Lehmann's bounds on two ¹Σ⁺ levels of BeHeH⁵⁺ (line with spacings R and 2R, R = 1 bohr)

Two electrons move in the continuum around fixed nuclei: He, H and Be lie on a line in that order, with spacings R and 2R, where R = 1. In atomic units Ĥ = h₁ + h₂ + 1/r₁₂, with h = −∇²/2 − 2/r_He − 1/r_H − 4/r_Be. Energies omit the nuclear repulsion, 2/1 + 4/2 + 8/3 ≈ 6.667. The point group is C∞v, of whose rotations about the z axis only multiples of 45° are used to sort the states. In the sector ¹Σ⁺ (totally symmetric), the levels are E₀ ≤ E₁ ≤ …, with each multiplet counted once. Enclose the lowest few together.

Energy bounds are rounded outwards (lower ones and ρ down, upper ones up), and certified gaps are rounded up. The height above E₀ and its percentage come from the printed bounds.

The states of h below −1.63 are counted by the eigenvalues above 1 of its Birman–Schwinger kernel. Expanding that in 1518 Sturmians, with a bound on the rest, shows that eigenvalue number 18 is at most 0.977, so there are only 17: 7×σ + 4×π + δ. Gaussian orbitals |i⟩ approximate those, and 5×σ + 2×π more allow for correlation. Bounds on their residuals prove h ≥ Σ eᵢ|i⟩⟨i| − 1.63(1 − P), where P projects on all 26. These are the main ones used below, with their radius about the centre of charge, their mean inverse distance from each kind of centre (which shows where they sit) and their e:

orbital | √⟨r²⟩ | ⟨1/r_He⟩ | ⟨1/r_H⟩ | ⟨1/r_Be⟩ | e
1σ | 1.21 | 0.33 | 0.50 | 4.00 | −9.176
2σ | 1.67 | 1.73 | 1.31 | 0.42 | −4.541
3σ | 1.39 | 0.88 | 0.87 | 0.84 | −3.588
4σ | 2.2 | 0.27 | 0.37 | 1.04 | −2.900
5σ | 1.8 | 0.84 | 1.04 | 0.70 | −2.442
6σ | 2.5 | 0.56 | 0.54 | 0.44 | −2.038
7σ | 3.1 | 0.52 | 0.45 | 0.40 | −1.736

Without repulsion a configuration has its bare energy, the sum of its e. A state with an electron outside P is only known to lie above −9.176 − 1.63 = −10.806, a ceiling on every bound from these orbitals. Bazley's projection restores part of the repulsion: by Cauchy–Schwarz, 1/r₁₂ is at least the operator that is (Q r₁₂ Q)⁻¹ on a set Q of configurations and 0 elsewhere, so that replacement lowers every level.

Alone in Q, a configuration is lifted by 1/⟨r₁₂⟩, which is less than its true ⟨1/r₁₂⟩, while the others stay at their bare energies. The lowest few are:

sector | configuration | bare | ⟨r₁₂⟩ | bare + 1/⟨r₁₂⟩ | ⟨1/r₁₂⟩
¹Σ⁺ | (1σ)² | −9.176 − 9.176 = −18.352 | 0.5470 | −16.52 | 2.50
¹Σ⁺ | 1σ 2σ | −9.176 − 4.541 = −13.717 | 2.645 | −13.34 | 0.418
¹Σ⁺ | 1σ 3σ | −9.176 − 3.588 = −12.764 | 1.756 | −12.19 | 0.838
¹Σ⁺ | 1σ 4σ | −9.176 − 2.900 = −12.076 | 1.384 | −11.35 | 1.01
¹Σ⁺ | 1σ 5σ | −9.176 − 2.442 = −11.618 | 2.184 | −11.16 | 0.699
¹Σ⁺ | 1σ 6σ | −9.176 − 2.038 = −11.214 | 2.980 | −10.88 | 0.435
¹Σ⁺ | 1σ 7σ | −9.176 − 1.736 = −10.912 | 3.292 | −10.61 | 0.399

That projection supplies a ρ ≤ Eₙ. Take the lowest n Ritz functions ψ of K correlated Gaussians, with upper bounds λ and residuals r = (Ĥ − λ)ψ. If their matrix of (Ĥ − x)(Ĥ − ρ) has k negative eigenvalues, then at least k levels lie between x and ρ, so Eₙ₋ₖ > x. That is Lehmann's bound. Even with half its kinetic energy, h is certified to stay above −19.7. So with T the electrons' kinetic energy and any s > 0, Ĥ + c ≥ (T + s)/2 for c = 39.4 + s/2. Dividing the product by Ĥ + c gives a weighted bound, in which (ρ + c)μ takes the place of ‖r‖² when x is near λ, for a certified μ ≥ 2⟨r|(T + s)⁻¹|r⟩. For comparison, "one by one" estimates the gap from applying that to single functions from the top down, each taking as its ρ the better of the result for the level above and Bazley's bound on it.

¹Σ⁺ has 12·13/2 (σ⊗σ) + 6·7/2 (π⊗π) + 1·2/2 (δ⊗δ) = 100 configurations. With Q made from the lowest orbitals:

orbitals | size of Q | E₀ ≥ | E₁ ≥ | E₂ ≥
1 | 1 | −16.524 | −13.717 | −12.764
2 | 3 | −16.523 | −13.339 | −12.764
3 | 6 | −16.506 | −13.326 | −12.135
5 | 7 | −16.502 | −13.326 | −12.133
7 | 16 | −16.463 | −13.324 | −12.101
12 | 25 | −16.455 | −13.323 | −12.091
17 | 39 | −16.451 | −13.323 | −12.084
21 | 61 | −16.409 | −13.321 | −12.077
26 | 100 | −16.234 | −13.320 | −12.047

Take n = 2, ρ = −12.047, s = 10 and c = 44.4. In brackets is each Ritz value's gap to its weighted lower bound, with both rounded outwards:

K | λ₀ | λ₁ | seconds
8 | −15.862 (2.053) | −13.165 (4.493) | 0.1
16 | −15.973 (0.433) | −13.269 (1.436) | 0.2
32 | −15.992 (0.067) | −13.299 (0.232) | 0.5
64 | −15.9952 (0.0047) | −13.302 (0.028) | 1.5
128 | −15.99540 (0.00029) | −13.3034 (0.0019) | 5.1
256 | −15.995418 (0.000028) | −13.30343 (0.00027) | 20

At K = 256, the certified gaps compare with the estimates from the matrix's diagonal alone:

level | ‖r‖²/(ρ − λ) | unweighted gap | μ(ρ + c)/(ρ − λ) | weighted gap | one by one
E₀ | 1.32/3.948418 ≈ 0.33 | 0.34 | 3.29×10⁻⁶·32.353/3.948418 ≈ 2.7×10⁻⁵ | 0.000028 | 3.8×10⁻⁵
E₁ | 1.20/1.25643 ≈ 0.96 | 0.96 | 9.85×10⁻⁶·32.353/1.25643 ≈ 0.00025 | 0.00027 | 0.00025

level | leading configurations (uncertified) | best enclosure | height above E₀
E₀ | (1σ)² 98% | [−15.995446, −15.995418] | —
E₁ | 1σ 2σ 98% | [−13.30370, −13.30343] | [2.691718, 2.692016] (±0.0055%)